Band minimum with Rashba spin–orbit coupling, in a square lattice with plane group p4mm

A spin-½ particle in the infinite plane has H = p² + 0.5 p₁σy − 0.5 p₂σx + V, where p₁ and p₂ are the components of −i∇ along ∇x and across it (on the side of ∇y), and

V = 0.4 C₁ + 0.5 C₂ + 0.1 C₃ + 0.3 C₄
C₁ = cos x + cos y
C₂ = cos x cos y
C₃ = cos 2x + cos 2y
C₄ = cos 2x cos y + cos x cos 2y

Lengths are in units of a/2π and energies of (2πħ/a)²/2m, for a square of side a. Reciprocal vectors G = (h, j) have integer entries, and |G|² = h² + j². Bound its least energy E₁ over all Bloch vectors.

Bounds are rounded outwards (lower ones down, upper ones up), and squared distances are rounded up. Percentages come from the printed numbers.

Term by term V ≥ −(0.4×2 + 0.5×1 + 0.1×2 + 0.3×2) = −2.1, and subdividing the cell proves V ≥ v = −0.701. First bound E₀, the least energy of p² + V, whose eigenfunction is positive and so fully symmetric.

function | t = p² | mean square
f₁ = 1 | 0 | 1
f₂ = cos x + cos y | 1 | 1
f₃ = cos x cos y | 2 | 1/4
f₄ = cos 2x + cos 2y | 4 | 1
f₅ = cos 2x cos y + cos x cos 2y | 5 | 1/2
f₆ = cos 2x cos 2y | 8 | 1/4
f₇ = cos 3x + cos 3y | 9 | 1
f₈ = cos 3x cos y + cos x cos 3y | 10 | 1/2

C₁f₁ = f₂
C₂f₁ = f₃
C₃f₁ = f₄
C₄f₁ = f₅
Vf₁ = 0.4 f₂ + 0.5 f₃ + 0.1 f₄ + 0.3 f₅
C₁f₂ = f₁ + 2 f₃ + (1/2) f₄
C₂f₂ = (1/2) f₂ + (1/2) f₅
C₃f₂ = (1/2) f₂ + f₅ + (1/2) f₇
C₄f₂ = f₃ + (1/2) f₄ + f₆ + (1/2) f₈
Vf₂ = 0.4 f₁ + 0.3 f₂ + 1.1 f₃ + 0.35 f₄ + 0.35 f₅ + 0.3 f₆ + 0.05 f₇ + 0.15 f₈

Orthogonal to f₁ and f₂, p² + V ≥ t + v ≥ 2 − 0.701 = 1.299. So E = −0.126 is a lower bound if the Schur complement of p² + V − E on f₁ and f₂ is nonnegative. Each other function lowers that by at most the product of its couplings over t + v − E, which leaves [[a, b], [b, c]], with
a = 0.126 − 0.0625/1.425 − 0.01/3.425 − 0.045/4.425 ≥ 0.069
c = 1.426 − 0.3025/1.425 − 0.1225/3.425 − 0.06125/4.425 − 0.0225/7.425 − 0.0025/8.425 − 0.01125/9.425 ≥ 1.1595
|b| = |0.4 − 0.1375/1.425 − 0.035/3.425 − 0.0525/4.425| ≤ 0.2815
As a > 0 and ac ≥ b², E₀ ≥ −0.126. From above, f₁ + u f₂ has energy (0.8 u + 1.3 u²)/(1 + u²), and u = −0.28 gives E₀ ≤ −0.113. More functions give −0.12085 ≤ E₀ ≤ −0.12084.

Without V the least energy is min [p² − 0.5 |p|] = −0.0625, so E₁ ≥ −0.7635. Multiplying the minimizing spinor plane wave by that eigenfunction gives E₁ ≤ E₀ − 0.0625 ≤ −0.1833. Completing squares, H = (p₁ + 0.25σy)² + (p₂ − 0.25σx)² − 0.125 + V. A gauge field, even a matrix one, can't bring the kinetic energy below that of the spinor's modulus, so this diamagnetic inequality gives E₁ ≥ E₀ − 0.125 ≥ −0.2459. Or give a share s of p² to the spin terms and the rest to V, and add the two parts' least energies. These rows include the best of s = 0.1, 0.2, …, 0.9:

s | spin part ≥ | lattice part ≥ | E₁ ≥
0.4 | −0.1563 | −0.1586 | −0.3149
0.6 | −0.1042 | −0.1900 | −0.2942
0.8 | −0.0782 | −0.2513 | −0.3295

V's symmetries, with the spin turned to match, and time reversal leave 1/8 of the zone, a triangle with corners Γ = (0, 0), X = (1/2, 0) and M = (1/2, 1/2). Keep 74 spinor waves, and use H ≥ p² − 0.5 |p| − 0.701 on the rest, with |p| ≥ |G| − max |k|, in a Schur complement at energy 0.5, to get a lower matrix. Cut the domain into cells, and let μ be the lower matrix's least eigenvalue at k, which is at most the lowest band there. For any point c, μ − |k − c|² is concave in k, so its least value at the corners bounds the whole cell. With rounded entries, eight triangles give E₁ ≥ −0.2006:

corners | μ there | c | squared distance to c | least difference
Γ, (1/4, 0), (1/8, 1/8) | −0.1387, −0.1908, −0.1879 | (0.19, 0.06) | 0.0397, 0.0072, 0.0085 | −0.1980
(1/8, 1/8), (1/4, 0), (1/4, 1/8) | −0.1879, −0.1908, −0.1927 | (0.21, 0.07) | 0.0103, 0.0065, 0.0047 | −0.1982
(1/8, 1/8), (1/4, 1/8), (1/4, 1/4) | −0.1879, −0.1927, −0.1886 | (0.21, 0.17) | 0.0093, 0.0037, 0.0080 | −0.1972
(1/4, 0), (3/8, 1/8), (1/4, 1/8) | −0.1908, −0.1768, −0.1927 | (0.25, 0.07) | 0.0049, 0.0187, 0.0031 | −0.1958
(1/4, 0), X, (3/8, 1/8) | −0.1908, −0.1358, −0.1768 | (0.28, 0.03) | 0.0018, 0.0493, 0.0181 | −0.1949
(1/4, 1/8), (3/8, 1/8), (1/4, 1/4) | −0.1927, −0.1768, −0.1886 | (0.25, 0.17) | 0.0021, 0.0177, 0.0064 | −0.1950
(1/4, 1/4), X, (1/2, 1/4) | −0.1886, −0.1358, −0.1499 | (0.32, 0.18) | 0.0098, 0.0648, 0.0373 | −0.2006
(1/4, 1/4), (1/2, 1/4), M | −0.1886, −0.1499, −0.0790 | (0.3, 0.25) | 0.0025, 0.0400, 0.1025 | −0.1911

Ritz's value at about (0.189, 0.189), found by the bisection below, gives E₁ ≤ −0.194207. The slack is the distance to the best upper bound, as a share of E₀ − E₁ ≈ 0.0734. Now bisect the worst cell repeatedly, each half keeping its parent's bound if that is better. Here the corner values and distances aren't rounded.

method | E₁ ≥ | slack | time
diamagnetic | −0.2459 | 70% | –
sharing, s = 0.6 | −0.2942 | 136% | –
one triangle | −0.2371 | 58% | 6 ms
eight triangles | −0.1991 | 6.7% | 71 ms
30 triangles | −0.19446 | 0.34% | 0.3 s
120 triangles | −0.194213 | 0.0082% | 1.2 s

So −0.194213 ≤ E₁ ≤ −0.194207. At Γ the band is at least −0.1387, so the minimum isn't there. The spin terms gain between 1.17 and 1.18 times what they do without V. At other couplings:

spin–orbit terms times | E₀ − E₁ | without V | a near-best k
0.5 | [0.0177, 0.0178] | 0.0156 | (0.09, 0.09)
1 | [0.0733, 0.0734] | 0.0625 | (0.19, 0.19)
1.5 | [0.1761, 0.1762] | 0.1406 | (0.31, 0.31)